Classical Heisenberg spins on the stacked triangular lattice, with J₁, J₂, J₃, J₄ and J₅

The infinite stacked triangular lattice consists of the integer points (x, y, z), with metric R² = x² + xy + y² + 2z². Each site has a classical unit vector S in three dimensions, and H = Σ J Sᵢ·Sⱼ, counting each pair once, with couplings labelled by symmetry class.

class | R² | example | pairs per site
1 | 1 | (0,0,0) to (1,0,0) | 3
2 | 2 | (0,0,0) to (0,0,1) | 1
3 | 3 | (0,0,0) to (1,0,1), Δz = ±1 | 6
4 | 4 | (0,0,0) to (2,0,0) | 3
5 | 5 | (0,0,0) to (1,1,1) | 6

Bound the ground-state energy per site, E₀, for (J₁, J₂, J₃, J₄, J₅) = (−3, −1, −1, 1, 1), (−5, 4, 1, 2, 2), (8, 3, −3, 7, 8) and (6, 4, 6, 3, 4).

Decimal bounds are rounded outwards (lower ones down, upper ones up). The field that saturates the spins is rounded up, and gaps come from the printed bounds.

The Luttinger–Tisza method relaxes |S| = 1 on every site to ⟨|S|²⟩ = 1 on average. The energy is then a quadratic form in Fourier modes, so E₀ ≥ min λ(k), where λ is Λ = ½ Σ J e^(ik·r), summed over the separations r. Here k·r = ux + vy + wz.
Λ = J₁(cos u + cos(u−v) + cos v) + J₂ cos w + 2J₃(cos u cos w + cos u cos v cos w + sin u sin v cos w + cos v cos w) + J₄(cos 2u + cos(2u−2v) + cos 2v) + J₅(cos(2u−v+w) + cos(2u−v−w) + cos(u+v+w) + cos(u+v−w) + cos(u−2v+w) + cos(u−2v−w))

Symmetric points of the zone give:
k₁ = (0°, 0°, 0°): 3J₁ + J₂ + 6J₃ + 3J₄ + 6J₅
k₂ = (180°, 0°, 0°): J₂ + 3J₄ − J₁ − 2J₃ − 2J₅
k₃ = (0°, 0°, 180°): 3J₁ − J₂ − 6J₃ + 3J₄ − 6J₅
k₄ = (−120°, 120°, 0°): (2J₂ + 12J₅ − 3J₁ − 6J₃ − 3J₄)/2
k₅ = (180°, 0°, 180°): 2J₃ + 3J₄ + 2J₅ − J₁ − J₂
k₆ = (−120°, 120°, 180°): (6J₃ − 3J₁ − 2J₂ − 3J₄ − 12J₅)/2

For (−3, −1, −1, 1, 1), in terms of each class's mean C = ⟨Sᵢ·Sⱼ⟩, the energy per site is E = −9C₁ − C₂ − 6C₃ + 3C₄ + 6C₅ ≥ −25. A squared sum of the spins a, b, c, … of a cluster is never negative, and averaging it over the cluster's symmetry images constrains these means. Brackets give the classes of its pairs. Elaborate squares can do better than simple ones, but are listed only where they match the best bound from λ.
On the 5-site cluster a (−1,0,0), b (0,0,0), c (1,0,0), d (0,−1,1), e (0,1,1) [ab, bc in class 1; ad, bd, be, ce in 3; ac, de in 4; ae, cd in 5], ⟨|a − 2b + c + d + e|²⟩ = 8 − 8C₁ − 4C₃ + 4C₄ + 4C₅, so L₁ = 2 − 2C₁ − C₃ + C₄ + C₅ ≥ 0.
On the 4-site cluster a (0,0,0), b (2,0,0), c (0,1,1), d (1,1,1) [cd in 1; ac, bd in 3; ab in 4; ad, bc in 5], ⟨|b + c − a − d|²⟩ = 4 − 2C₁ − 4C₃ − 2C₄ + 4C₅, so L₂ = 2 − C₁ − 2C₃ − C₄ + 2C₅ ≥ 0. So E + 11 = 4L₁ + L₂ + (1 − C₂) ≥ 0.
In floating point, λ = −7, 5, −5, 11, 7, −5 at the symmetric points. The least found is −81/8, at k = (67.3°, −1.3°, 0°). A grid of N steps along each reciprocal period misses at most B(2π/N)²/8, where B sums bounds on Λ's second derivatives in those phases. With B = 73, the grids N = 8, 64, 2048 (refined only where needed, in interval arithmetic) have the least λ = −9.8995, −10.1249, −81/8, and so prove E₀ ≥ −15.6, −10.213, −10.1251, in 2 s.
Coplanar spins at azimuth k·r on the site at r, with k = (0°, −68°, 0°), all at polar angle 90° (as whenever none is given), have C = (0.58307, 1, 0.58307, −0.14623, 0.00996) and E ≤ −10.1249. So −10.1251 ≤ E₀ ≤ −10.1249. Relative to the size of the upper bound, the gaps were 147% (bonds), 8.6% (squares) and 0.0020% (Luttinger–Tisza, all from the grid and rounding). The lower bound used only ⟨|S|²⟩ = 1, so it holds for every mode. The uniform mode has eigenvalue −7, so at magnetization M, E ≥ −10.1251 + 3.1251M², and a field h ≥ 6.26, which adds −hM, saturates the spins.

For (−5, 4, 1, 2, 2), E = −15C₁ + 4C₂ + 6C₃ + 6C₄ + 12C₅ ≥ −43.
On (0,0,0), (1,0,0), (2,0,0) [ab, bc in 1; ac in 4], ⟨|a − 2b + c|²⟩ = 6 − 8C₁ + 2C₄, so L₃ = 3 − 4C₁ + C₄ ≥ 0.
On (0,0,0), (2,0,0), (0,1,1) [ac in 3; ab in 4; bc in 5], ⟨|a + b + 2c|²⟩ = 6 + 4C₃ + 2C₄ + 4C₅, so L₄ = 3 + 2C₃ + C₄ + 2C₅ ≥ 0. So E + 31 = (15/4)L₃ + (9/4)L₄ + 4(1 + C₂) + (3/2)(1 + C₃) + (15/2)(1 + C₅) ≥ 0.
Here λ = 13, 9, −31, 35/2, 13, −17/2 at the symmetric points. The least found is −31, at k₃.
Collinear spins with k = (0°, 0°, 180°) have C = (1, −1, −1, 1, −1) and E = −31. So E₀ = −31. The gaps were 39% (bonds) and 0 (squares).

For (8, 3, −3, 7, 8), E = 24C₁ + 3C₂ − 18C₃ + 21C₄ + 48C₅ ≥ −114.
On (0,0,0), (1,0,0), (0,1,0) [all pairs in class 1], ⟨|a + b + c|²⟩ = 3 + 6C₁, so L₅ = 1 + 2C₁ ≥ 0.
On (0,0,0), (2,0,0), (0,2,0) [all pairs in class 4], ⟨|a + b + c|²⟩ = 3 + 6C₄, so L₆ = 1 + 2C₄ ≥ 0.
On (0,0,0), (2,0,0), (1,0,1) [ac, bc in 3; ab in 4], L₇ = ⟨|a + b − c|²⟩ = 3 − 4C₃ + 2C₄ ≥ 0. So E + 165/2 = 12L₅ + 6L₆ + (9/2)L₇ + 3(1 + C₂) + 48(1 + C₅) ≥ 0.
Here λ = 78, 6, 12, 75/2, 20, −165/2 at the symmetric points. The least found is −165/2, at k₆.
Coplanar spins with k = (120°, −120°, 180°) have C = (−1/2, −1, 1/2, −1/2, −1) and E = −165/2. So E₀ = −165/2. The gaps were 38% (bonds) and 0 (squares).

For (6, 4, 6, 3, 4), E = 18C₁ + 4C₂ + 36C₃ + 9C₄ + 24C₅ ≥ −91.
On the tetrahedron a (2,−1,0), b (0,0,0), c (1,1,0), d (0,0,1) [bd in 2; ab, ac, bc in a further class 3′, with R² = 3; ad, cd in 5], ⟨|2a − b + 2c + 3d|²⟩ = 18 − 6C₂ + 24C₅, so L₈ = 3 − C₂ + 4C₅ ≥ 0.
On the tetrahedron a (0,0,0), b (2,0,0), c (1,0,1), d (0,1,1) [cd in 1; ac, ad, bc in 3; ab in 4; bd in 5], ⟨|a + b + c + d|²⟩ = 4 + 2C₁ + 6C₃ + 2C₄ + 2C₅, so L₉ = 2 + C₁ + 3C₃ + C₄ + C₅ ≥ 0.
On the tetrahedron a (−1,0,0), b (0,0,0), c (0,0,1), d (0,1,1) [ab, cd in 1; bc in 2; ac, bd in 3; ad in 5], ⟨|a + b + c + d|²⟩ = 4 + 4C₁ + 2C₂ + 4C₃ + 2C₅, so L₁₀ = 2 + 2C₁ + C₂ + 2C₃ + C₅ ≥ 0. So E + 37 = (1/2)L₈ + 9L₉ + (9/2)L₁₀ + (17/2)(1 + C₅) ≥ 0.
Here λ = 91, −13, −37, −7/2, 19, −47/2 at the symmetric points. The least found is −37, at k₃.
Collinear spins with k = (0°, 0°, 180°) have C = (1, −1, −1, 1, −1) and E = −37. So E₀ = −37. The gaps were 146% (bonds) and 0 (squares).